Handy–Bessis bounds for a superconducting island with Josephson energy −20 cos φ − 0.6 cos 2φ + 3 sin 2φ + 2.4 sin 3φ

A superconducting island has H = 4n² + V in units of its charging energy e²/2C, with V = −20 cos φ − 0.6 cos 2φ + 3 sin 2φ + 2.4 sin 3φ. The phase φ has period 2π, and n = −i d/dφ counts Cooper pairs, with no cut-off. V has a local minimum of −23.3 at φ ≈ −0.361; a local maximum of 19.4 at φ ≈ 3.08. Bound the lowest level, E₀.

Bounds, including derived ones, are rounded outwards (lower ones down, upper ones up). Widths come from the printed numbers.

The lowest state has no node, so cₜ = ∫ψ cos tφ dφ and sₜ = ∫ψ sin tφ dφ are the moments of a positive measure. For a test function h, (H − E)h = R with
  R = −4h″ + (−20 cos φ − 0.6 cos 2φ + 3 sin 2φ + 2.4 sin 3φ − E)h.
At E = E₀, ∫Rψ dφ = 0. Taking h = cos tφ and sin tφ gives
  −0.3cₜ₊₂ − 10cₜ₊₁ + [4t² − E]cₜ − 10cₜ₋₁ − 0.3cₜ₋₂ + 1.2sₜ₊₃ + 1.5sₜ₊₂ − 1.5sₜ₋₂ − 1.2sₜ₋₃ = 0
  −1.2cₜ₊₃ − 1.5cₜ₊₂ + 1.5cₜ₋₂ + 1.2cₜ₋₃ − 0.3sₜ₊₂ − 10sₜ₊₁ + [4t² − E]sₜ − 10sₜ₋₁ − 0.3sₜ₋₂ = 0
With c₀ = 1, in terms of E, c₁, s₁, c₂, s₂ and c₃,
  s₃ = (5E + 100c₁ + 3c₂ − 15s₂)/12
  c₄ = (−5E − 40c₁ + 172s₁ − 40Es₁ + 45c₂ − 385s₂ − 60c₃)/48
  s₄ = (400 − 25E − 648c₁ + 40Ec₁ − 60s₁ + 385c₂ + 27s₂ + 12c₃)/48
  c₅ = (−240 − 925E − 18440c₁ − 60Ec₁ − 3600s₁ + 300Es₁ − 1515c₂ + 9687s₂ − 240Es₂ + 432c₃)/288
  s₅ = (−244 + 15E + 600c₁ − 25Ec₁ + 35s₁ − 5Es₁ − 555c₂ + 20Ec₂ − 65s₂ + 185c₃)/24

Their Toeplitz matrix must be positive. Where that fails, some h has R > 0, which the integral above forbids at E₀. At E = −17,
  h = 120 + 100 cos φ − 40 sin φ + 50 cos 2φ − 20 sin 2φ + cos 3φ − 20 sin 3φ
  h″ = −100 cos φ + 40 sin φ − 200 cos 2φ + 80 sin 2φ − 9 cos 3φ + 180 sin 3φ
  R = 971 − 944.3 cos φ − 437.5 sin φ + 520 cos 2φ + 420 sin 2φ − 417 cos 3φ − 410 sin 3φ + 53 cos 4φ + 401 sin 4φ + 53.7 cos 5φ + 67.5 sin 5φ + 24 cos 6φ + 1.2 sin 6φ
R is positive, with minimum 27 at φ ≈ −0.307. As h > 0 too, the local energy E + R/h exceeds E, and E₀ > −17 (Barta).
At E = −13,
  h = −2.2 − 18 cos φ + 6 sin φ − 4 cos 2φ − 0.5 sin 2φ − cos 3φ + 3 sin 3φ
  h″ = 18 cos φ − 6 sin φ + 16 cos 2φ + 2 sin 2φ + 9 cos 3φ − 27 sin 3φ
  R = 155.45 − 203.4 cos φ + 77.6 sin φ + 82.52 cos 2φ − 132.7 sin 2φ − 12.6 cos 3φ + 117.92 sin 3φ + 4.75 cos 4φ − 57.45 sin 4φ − 3.6 cos 5φ − 7.2 sin 5φ − 3.6 cos 6φ − 1.2 sin 6φ
R is positive, with minimum 0.48 at φ ≈ −0.910. Here h changes sign at φ ≈ −1.67 and 1.26. Kept only where h < 0, so that hR < 0, the test function is a trial state of energy below E, so E₀ < −13.
The table has the best bounds found as more moments are used, each with an exactly checked h. Diagonalization guides the search for E. The interval's width is relative to the first excitation energy, E₁ − E₀ ≈ 13.1.

moments up to | matrix size | E₀ | width | seconds
harmonic 4 | 5 | [−21.4, 0.1] | 1.6 | 0.03
harmonic 6 | 7 | [−16.2, −13.2] | 0.23 | 0.03
harmonic 8 | 9 | [−15.06, −14.83] | 0.018 | 0.06
harmonic 10 | 11 | [−14.951, −14.939] | 9.2×10⁻⁴ | 0.09
harmonic 12 | 13 | [−14.94543, −14.94505] | 2.9×10⁻⁵ | 0.1
harmonic 14 | 15 | [−14.9452491, −14.9452400] | 6.9×10⁻⁷ | 0.2
harmonic 16 | 17 | [−14.9452447, −14.9452444] | 2.3×10⁻⁸ | 0.2

Let E* be the lowest level for V = −20 cos φ − 0.6 cos 2φ + 1.5 sin 2φ + 2.4 sin 3φ. With test functions h,
  R = −4h″ + (−20 cos φ − 0.6 cos 2φ + 1.5 sin 2φ + 2.4 sin 3φ − E)h
  −0.3cₜ₊₂ − 10cₜ₊₁ + [4t² − E]cₜ − 10cₜ₋₁ − 0.3cₜ₋₂ + 1.2sₜ₊₃ + 0.75sₜ₊₂ − 0.75sₜ₋₂ − 1.2sₜ₋₃ = 0
  −1.2cₜ₊₃ − 0.75cₜ₊₂ + 0.75cₜ₋₂ + 1.2cₜ₋₃ − 0.3sₜ₊₂ − 10sₜ₊₁ + [4t² − E]sₜ − 10sₜ₋₁ − 0.3sₜ₋₂ = 0
  s₃ = (10E + 200c₁ + 6c₂ − 15s₂)/24
  c₄ = (−10E − 140c₁ + 344s₁ − 80Es₁ + 90c₂ − 785s₂ − 60c₃)/96
  s₄ = (1600 − 50E − 1592c₁ + 160Ec₁ − 120s₁ + 1570c₂ − 117s₂ + 48c₃)/192
At E = −16,
  h = 62 + 40 cos φ − 20 sin φ + 30 cos 2φ − 4 sin 2φ + cos 3φ − 10 sin 3φ
  h″ = −40 cos φ + 20 sin φ − 120 cos 2φ + 16 sin 2φ − 9 cos 3φ + 90 sin 3φ
  R = 568 − 779.6 cos φ − 297.75 sin φ + 488.8 cos 2φ + 313 sin 2φ − 245 cos 3φ − 295.2 sin 3φ + 8 cos 4φ + 171.7 sin 4φ + 12 cos 5φ + 39.75 sin 5φ + 12 cos 6φ + 1.2 sin 6φ
R is positive, with minimum 13 at φ ≈ −0.241. Also h > 0, so E* > −16.
At E = −13,
  h = −3.7 − 14 cos φ + 2.4 sin φ − 4 cos 2φ − 0.3 sin 2φ − cos 3φ + 2 sin 3φ
  h″ = 14 cos φ − 2.4 sin φ + 16 cos 2φ + 1.2 sin 2φ + 9 cos 3φ − 18 sin 3φ
  R = 95.275 − 116.56 cos φ + 29.37 sin φ + 39.1 cos 2φ − 75.05 sin 2φ − 6.6 cos 3φ + 80.9 sin 3φ + 8.545 cos 4φ − 39.71 sin 4φ − 0.84 cos 5φ − 6.15 sin 5φ − 2.4 cos 6φ − 1.2 sin 6φ
R is positive, with minimum 0.39 at φ ≈ −0.834. Here h changes sign at φ ≈ −1.58 and 1.51, so E* < −13.
Moments up to harmonic 16 put E* in [−14.5901892, −14.5901890], and E* − E₀ in [0.3550552, 0.3550557].